Two-mode Dicke model of 10 + 1 qubits with a direct dipole coupling

Qubits with Pauli matrices X, Y, Z form groups of N = 10 and 1, and Σₛ sums over group s. They couple to two untruncated modes through q = a + a†, q′ = b + b† and yₛ = ΣₛXᵢ/√Nₛ. In units of a's quantum,
H = a†a + 2.25b†b + 0.25Σ₁Zᵢ + 0.75Σ₂Zᵢ + 0.4qy₁ + 0.2qy₂ − 0.25q′y₁ + 0.5q′y₂ + 0.5y₁².
Enclose the ground energy E over all spin sectors, and ⟨q²⟩.

Bounds and percentage ranges are rounded outwards (lower ends down, upper ends up), and product states' energies are rounded up. Gaps and percentage errors come from the printed numbers.

With |A|² = A†A, a†a = |a − a†|²/4 + q²/4 − 1/2, so the commuting coordinates x = (q, q′, y₁, y₂) have the potential xᵀKx/4, with K = [1, 0, 0.8, 0.4; 0, 2.25, −0.5, 1; 0.8, −0.5, 2, 0; 0.4, 1, 0, 0]. The qubits' splittings are Δ = 0.5, 1.5. If each group were an oscillator (Holstein–Primakoff), the squared frequencies would be the eigenvalues of diag(1, 2.25, 0.5, 1.5)(K + diag(0, 0, 0.5, 1.5)), so z⁴ − 9.5625z³ + 24.8775z² − 22.40671875z + 5.91046875 = 0 and z ≈ 0.456, 1.07, 2.02, 6.02. The unrounded roots estimate E as (Σ√z − 5.25)/2 − 3.25 ≈ −3.08376. A product state with ⟨X⟩ = 0, 0, and each mode in its best Gaussian state, gives E ≤ −2.7500. Ritz's method on 10912 permutation-symmetric states about it gives E ≤ −3.0706, a gain of C ≈ 0.321.

From below, subtract |A|²/4 for one operator A on each mode and each qubit, as if the ground state were a Gaussian in x.
For a: A = (a − a†) + 0.93q − 0.01q′ + 0.41y₁ + 0.17y₂. Its commutator leaves (0.93 − 1)/2 = −0.035.
For b: A = 1.5(b − b†) − 0.01q + 1.45q′ − 0.23y₁ + 0.41y₂. Its commutator leaves (2.175 − 2.25)/2 = −0.0375.
For a qubit of group 1: A = −icY + 0.64(X − y₁/√10) + (0.27q − 0.1q′ + 1.47y₁)/√10. Its own X has the weight 0.64 + (1.47 − 0.64)/10 = 0.723, so c = 0.5/0.723 ≈ 0.69156 makes the commutator supply 0.25Z. In the sum over the group, Σ(X − y/√N)² = N − y² and its cross terms cancel, so the group costs 10(c² + 0.64²)/4 ≤ 2.2197.
For the single qubit: A = −icY + 0.19q + 0.31q′ + 0.01y₁ + 1.25y₂, with c = 1.5/1.25. Adding 1.34²(y₂² − 1)/4 = 0 makes its cost (c² + 1.34²)/4 ≤ 0.8089.
Let W's rows be the linear forms in x that end each A. What is left of K is
K + diag(0, 0, 0.64², 1.34²) − WᵀW = [0.026, −0.0081, 0.0176, 0.0085; −0.0081, 0.0413, −0.0185, 0.0197; 0.0176, −0.0185, 0.0276, 0.0121; 0.0085, 0.0197, 0.0121, 0.0361].
That is positive semidefinite, with the nonzero pivots 0.026, 0.039, 0.011, 0.0035, so E ≥ −0.035 − 0.0375 − 2.2197 − 0.8089 = −3.1011.

With more digits, and with parts of W left out:
restriction | lower bound | gap/C | time
no x in the modes' A (adiabatic) | −4.567 | 4.7 | 20 ms
W diagonal | −3.900 | 2.6 | 20 ms
no q or q′ in the qubits' A | −3.183 | 0.35 | 10 ms
no y in the modes' A | −3.231 | 0.50 | 20 ms
no restriction | −3.0753 | 0.015 | 20 ms
The oscillator estimate is too low by 2.6% to 4.1% of C.

Re-optimized squares give H + 0.05q² ≥ −3.0196 and H − 0.05q² ≥ −3.1403. Subtracting E ≤ −3.0706 and dividing shows 1.02 ≤ ⟨q²⟩ ≤ 1.394 in the ground state, where a's vacuum has 1.

With one thing changed, and C taken afresh in each row:
change | product state's ⟨X⟩ | its energy | oscillator estimate | E | gap/C
mode–qubit couplings × 0.25 | 0, 0 | −2.7500 | −2.9488 | [−2.9497, −2.9465] | 0.016
× 0.5 | 0, 0 | −2.7500 | −2.9731 | [−2.9735, −2.9703] | 0.015
× 0.75 | 0, 0 | −2.7500 | −3.0162 | [−3.0146, −3.0110] | 0.014
× 1.5 | 0, 0 | −2.750 | −3.397 | [−3.280, −3.265] | 0.029
× 2 | 0.926, 0.913 | −4.358 | unstable | [−4.641, −4.484] | 1.2
each N × 4 | 0, 0 | −12.5000 | −12.8338 | [−12.8311, −12.8295] | 0.0049
each N × 20 | 0, 0 | −64.50000 | −64.83376 | [−64.83319, −64.83282] | 0.0011